XY network of seven spins with a mode that stretches two bonds

With Pauli matrices X, Y, Z, and no cut-off on the quanta, whose energy is the unit,
H = h + a†a + gV(a + a†), g = 0.5,
h = 0.25(X₁X₂ + Y₁Y₂ + X₂X₃ + Y₂Y₃ + X₂X₅ + Y₂Y₅ + X₂X₆ + Y₂Y₆ + X₂X₇ + Y₂Y₇ + X₃X₄ + Y₃Y₄ + X₄X₅ + Y₄Y₅ + X₄X₆ + Y₄Y₆),
V = X₁X₂ + Y₁Y₂ + X₄X₆ + Y₄Y₆.
Enclose the lowest energy E.

Bounds are rounded outwards (lower ones down, upper ones up). Gaps come from the printed numbers.

h has the lowest level −2.383. With |A|² = A†A, dropping |a + gV|² leaves h − 0.25V² ≥ −5.428, where
V² = 4 − 2(Z₁Z₂ + Z₄Z₆) + 2(X₁X₂X₄X₆ + X₁X₂Y₄Y₆ + Y₁Y₂X₄X₆ + Y₁Y₂Y₄Y₆).
The bound ignores the commutators
C = [h, V] = −0.5i(X₁Z₂Y₃ − Y₁Z₂X₃ + X₁Z₂Y₅ − Y₁Z₂X₅ + X₁Z₂Y₆ − Y₁Z₂X₆ + X₁Z₂Y₇ − Y₁Z₂X₇ − X₂Y₄Z₆ + Y₂X₄Z₆ − X₃Z₄Y₆ + Y₃Z₄X₆ − Z₄X₅Y₆ + Z₄Y₅X₆),
D = [V, C] = −X₂X₃ − Y₂Y₃ − X₂X₅ − Y₂Y₅ − X₂X₇ − Y₂Y₇ − X₃X₄ − Y₃Y₄ − X₄X₅ − Y₄Y₅ − 2(X₂X₆ + Y₂Y₆) + 2(X₁Z₂X₄Z₆ + Y₁Z₂Y₄Z₆),
C†C = 3.5 − 0.5(Z₁Z₃ + Z₁Z₅ + Z₁Z₆ + Z₁Z₇ + Z₂Z₄ − X₃X₆ − Y₃Y₆ + Z₃Z₆ − X₃X₇ − Y₃Y₇ − X₅X₆ − Y₅Y₆ + Z₅Z₆ − X₅X₇ − Y₅Y₇ − X₆X₇ − Y₆Y₇) + X₃X₅ + Y₃Y₅ − 0.5(X₁Z₂X₃Z₄ + Y₁Z₂Y₃Z₄ + X₁Z₂Z₄X₅ + Y₁Z₂Z₄Y₅ − X₁X₂X₄X₆ − X₁Y₂Y₄X₆ − Y₁X₂X₄Y₆ − Y₁Y₂Y₄Y₆ − X₂X₃X₄X₆ − X₂Y₃X₄Y₆ − Y₂X₃Y₄X₆ − Y₂Y₃Y₄Y₆ − X₂X₄X₅X₆ − X₂X₄Y₅Y₆ − Y₂Y₄X₅X₆ − Y₂Y₄Y₅Y₆) + X₁Z₂Z₄X₆ + Y₁Z₂Z₄Y₆ − 0.5(X₁Z₂X₃Z₄Y₅Y₆ + X₁Z₂Y₃Z₄X₅Y₆ + Y₁Z₂X₃Z₄Y₅X₆ + Y₁Z₂Y₃Z₄X₅X₆ + X₁Z₂X₃Z₄Y₆Y₇ − X₁Z₂Y₃Z₄X₆Y₇ − Y₁Z₂X₃Z₄Y₆X₇ + Y₁Z₂Y₃Z₄X₆X₇ + X₁Z₂Z₄X₅Y₆Y₇ − X₁Z₂Z₄Y₅X₆Y₇ − Y₁Z₂Z₄X₅Y₆X₇ + Y₁Z₂Z₄Y₅X₆X₇) + X₁Z₂Y₃Z₄Y₅X₆ + Y₁Z₂X₃Z₄X₅Y₆.

Eigenstates have ⟨[H, Va]⟩ = ⟨(C − V)a − gV²⟩ = 0. Adding cg times this and its adjoint turns the square into |a + g(1 − c)V − gcC|², and leaves h − g²[(1 + c²)V² − c(1 − c)D + c²C†C]. Its lowest level, a lower bound on E for any c, is at least −5.410 at c = 0.02, −5.403 at 0.03, −5.394 at 0.05, −5.397 at 0.1 and −5.437 at 0.15 (near the best of eleven values tried, 40 ms in all). For c = 0.05 the operator is
h − 0.250625V² + 0.011875D − 0.000625C†C.

The adiabatic bound works with the coordinate q = (a + a†)/2 instead. The zero-point energy of an oscillator of frequency κ gives a†a ≥ (1 − κ²)q² − (1 − κ)/2, and what is left can be minimized at each q. The lowest level of h + qV is concave in q, so it lies above its chords, and its slope is at most 4 in size. At q = −2.4, −2, …, 2.4 it is at least −8.879, −7.33, −5.803, −4.313, −2.897, −1.893, −2.383, −3.512, −4.845, −6.287, −7.787, −9.319, −10.871. With κ = 0.05 the worst piece is −1.659 − 3.83q + 0.9975q² − 0.475, at q ≈ 1.920, so E ≥ −5.811. A finer and wider grid gives −5.809 at κ = 0.05, and a coherent state at q = 1.9 gives E ≤ −5.323.

Ritz gives −3.413 with 1 quantum, −4.083 with 2, −4.835 with 4, −5.294 with 8 and −5.3392448 with 16. From below, E ≥ x if every 128×128 pivot Fₙ = h + n − x − (n + 1)g²VFₙ₊₁⁻¹V is positive, where a completed square shows Fₙ ≥ n/2 for large n. With that and Ritz at 34 quanta, E is in [−5.3392507, −5.3392506] (0.3 s). Relative to the shift from h's level (≈ 2.96) the gaps are 3.0% (square), 1.8% (commutator) and 16% (adiabatic).

uncertified means | h | V² | D | C†C
lowest level at c = 0 | −1.78 | 14.57 | 4.19 | 8.00
at c = 0.05 | −1.74 | 14.73 | 3.87 | 8.03
Ritz state, with ⟨a†a⟩ ≈ 3.7 | −1.64 | 15.02 | 3.19 | 8.09

As g varies, with the lower bounds on the left:
g | square | commutator (c) | adiabatic (κ) | E | coherent state
0.125 | −2.515 | −2.505 (0.15) | −2.741 (0.65) | [−2.494, −2.493] | −2.482
0.25 | −2.972 | −2.939 (0.15) | −3.284 (0.3) | [−2.902, −2.901] | −2.871
0.375 | −3.906 | −3.863 (0.1) | −4.247 (0.15) | [−3.807, −3.806] | −3.778
0.5 | −5.428 | −5.394 (0.05) | −5.809 (0.05) | [−5.340, −5.339] | −5.323
0.75 | −10.204 | −10.185 (0.03) | −10.648 (0.05) | [−10.154, −10.153] | −10.149
1 | −17.117 | −17.105 (0.02) | −17.586 (0) | [−17.087, −17.086] | −17.084